Building a superpotential for a linear potential with an exponential centre in two dimensions, one function at a time

In the continuum in two dimensions, H = −∇² + V(r) (ħ = 1, mass ½), with V(r) = r − 10e^(−r). Bound the lowest level E with m = 0 and with |m| = 2 by factorizing H. Errors are relative to the kinetic energy.

Bounds are rounded outwards (lower ones down, upper ones up). Errors come from the printed numbers, unless stated otherwise.

For m = 0 and any φ(r), let A = d/dr − 1/(2r) + φ. On reduced radial functions H = A†A + L, where L = V + φ′ + φ/r − φ², so E ≥ inf L (Barta), as A†A ≥ 0. If the solution of Au = 0 has a finite norm and energy, it gives the upper bound ⟨L⟩. Maximizing inf L is a convex problem. Of 32 candidate terms, each step adds the one that does best and can be rounded and proved in interval arithmetic, with near ties going to the shorter formula. A few of the others, picked by rank, are compared with it, using unrounded and uncertified optima. The tables give each step's bounds, L at a few radii, and the time to round and prove the lower bound. Errors are measured from the middle of the node count's interval.

1. Alone, r/√(0.25 + r²) leaves an error of 25%. Using r e^(−r) instead would make it about the same, and using r/(1 + r²) instead would make it 1.4 times as large. With φ = 1.63r/√(0.25 + r²), L = r + 3.26/√(0.25 + r²) − 2.6569r²/(0.25 + r²) − 1.63r²/(0.25 + r²)^(3/2) − 10e^(−r) ≥ −3.52, tightest at r ≈ 0 and 0.62. Here u = √r exp(−1.63√(0.25 + r²)).
2. Adding r e^(−0.5r) removes 37% of the error. That gain would be 87% as large with r/√(4 + r²), 2.7% with √(1 + r) and under 1% with 1/r. With φ = 0.9r/√(0.25 + r²) + 1.53r e^(−0.5r), L = r + 1.8/√(0.25 + r²) + 3.06e^(−0.5r) − 0.765r e^(−0.5r) − 0.81r²/(0.25 + r²) − 2.754r²e^(−0.5r)/√(0.25 + r²) − 0.9r²/(0.25 + r²)^(3/2) − 10e^(−r) − 2.3409r²e^(−r) ≥ −3.35, tightest at r ≈ 0 and 0.87. Here u = √r exp(−0.9√(0.25 + r²) + 6.12e^(−0.5r) + 3.06r e^(−0.5r)).
3. Adding r e^(−5r) removes 91% of the error. That gain would be 97% as large with √r, 87% with e^(−2r) and under 1% with 1/r. With φ = 0.27r/√(0.25 + r²) + 2.374r e^(−0.5r) + 0.6r e^(−5r), φ′ = 0.54/(1 + 4r²)^(3/2) + 1.187(2 − r)e^(−0.5r) + (0.6 − 3r)e^(−5r) and L ≥ −3.087, tightest at r ≈ 0.30 and 0.88.
4. Adding r e^(−0.25r²) removes 74% of the error. That gain would be 83% as large with r/√(4 + r²). The term r/√(0.25 + r²) drops out. With φ = 4.07r e^(−0.5r) + 0.43r e^(−5r) − 0.9696r e^(−0.25r²), φ′ = 2.035(2 − r)e^(−0.5r) + 0.43(1 − 5r)e^(−5r) + 0.4848(r² − 2)e^(−0.25r²) and L ≥ −3.0667, tightest at r ≈ 0.25 and 0.84.
5. Adding r/√(1 + r²) removes 82% of the error. That gain would be 64% as large with r/(0.04 + r²). With φ = 5.04r e^(−0.5r) + 0.225r e^(−5r) − 0.99r e^(−0.25r²) − 0.80515r/√(1 + r²), φ′ = 2.52(2 − r)e^(−0.5r) + 0.225(1 − 5r)e^(−5r) + 0.495(r² − 2)e^(−0.25r²) − 0.80515/(1 + r²)^(3/2) and L ≥ −3.0608, tightest at r ≈ 0.39 and 0.84.

A validated node count gives −3.05954 < E < −3.05953, with a kinetic energy near 1.81.
step | lower | error | upper | error | L(0.05) | L(0.28) | L(0.6) | L(1) | L(2) | time
1 | −3.52 | 25% | −2.998 | 3.4% | −3.03 | −2.90 | −3.51 | −3.05 | −1.02 | 20 ms
2 | −3.35 | 16% | −3.0535 | 0.33% | −2.98 | −2.70 | −3.22 | −3.32 | −2.32 | 40 ms
3 | −3.087 | 1.5% | −3.0566 | 0.16% | −3.030 | −3.085 | −3.081 | −3.082 | −2.376 | 80 ms
4 | −3.0667 | 0.40% | u ∉ L² | – | −3.0011 | −3.0661 | −3.0613 | −3.0632 | −3.0600 | 80 ms
5 | −3.0608 | 0.070% | u ∉ L² | – | −3.0584 | −3.0603 | −3.0604 | −3.0603 | −3.0376 | 0.1 s

Refitting without one term multiplies the final unrounded error by 38 (r e^(−0.5r)), 15 (r e^(−5r)), 58 (r e^(−0.25r²)) and 6.2 (r/√(1 + r²)). At step 3 the dual optimum (uncertified), the lowest-energy distribution that these terms can't rule out, puts probabilities 0.37 and 0.63 at r ≈ 0.25 and 0.88. Its ⟨r⟩ ≈ 0.647 and ⟨V⟩ ≈ −4.85 compare with the true 0.658 and −4.87.

For |m| = 2, L = V + φ′ + 5φ/r − φ².

1. Alone, √(1 + r) leaves an error of 5.0%. Using r e^(−0.5r) instead would make it 2.2 times as large, and using r/√(0.25 + r²) instead would make it 2.6 times as large. With φ = 0.916√(1 + r), L = −0.839056 + 0.160944r + 4.58√(1 + r)/r + 0.458/√(1 + r) − 10e^(−r) ≥ 2.28, tightest at r ≈ 1.4 and 6.6. Here u = r^(5/2) exp(−229(1 + r)^(3/2)/375).
2. Adding r/√(4 + r²) removes 64% of the error. That gain would be 75% as large with e^(−2r). With φ = 0.6√(1 + r) + 0.786r/√(4 + r²), L = −0.36 + 0.64r + 3√(1 + r)/r − 0.9432r√(1 + r)/√(4 + r²) + 0.3/√(1 + r) + 4.716/√(4 + r²) − 0.617796r²/(4 + r²) − 0.786r²/(4 + r²)^(3/2) − 10e^(−r) ≥ 2.355, tightest at r ≈ 1.2 and 3.7. Here u = r^(5/2) exp(−0.4(1 + r)^(3/2) − 0.786√(4 + r²)).
3. Adding r/√(1 + r²) removes 70% of the error. That gain would be 97% as large with r/(1 + r²). With φ = 0.33√(1 + r) + 0.9r/√(4 + r²) + 0.424r/√(1 + r²), φ′ = 0.165/√(1 + r) + 3.6/(4 + r²)^(3/2) + 0.424/(1 + r²)^(3/2) and L ≥ 2.385, tightest at r ≈ 1.1 and 2.2.

A validated node count gives 2.398081 < E < 2.398082, with a kinetic energy near 2.34.
step | lower | error | upper | error | L(0.6) | L(1.2) | L(1.8) | L(2.6) | L(4) | time
1 | 2.28 | 5.0% | 2.4037 | 0.24% | 3.79 | 2.31 | 2.33 | 2.42 | 2.39 | 20 ms
2 | 2.355 | 1.8% | 2.39884 | 0.032% | 2.931 | 2.356 | 2.397 | 2.389 | 2.361 | 40 ms
3 | 2.385 | 0.56% | 2.39839 | 0.013% | 2.557 | 2.386 | 2.389 | 2.392 | 2.561 | 70 ms

At step 3 the dual optimum (uncertified), the lowest-energy distribution that these terms can't rule out, puts probabilities 0.34 and 0.66 at r ≈ 1.10 and 2.27. Its ⟨r⟩ ≈ 1.87 and ⟨V⟩ ≈ 0.0586 compare with the true 1.89 and 0.0538.

These factorizations alone put the excitation energy between 5.441 and 5.460.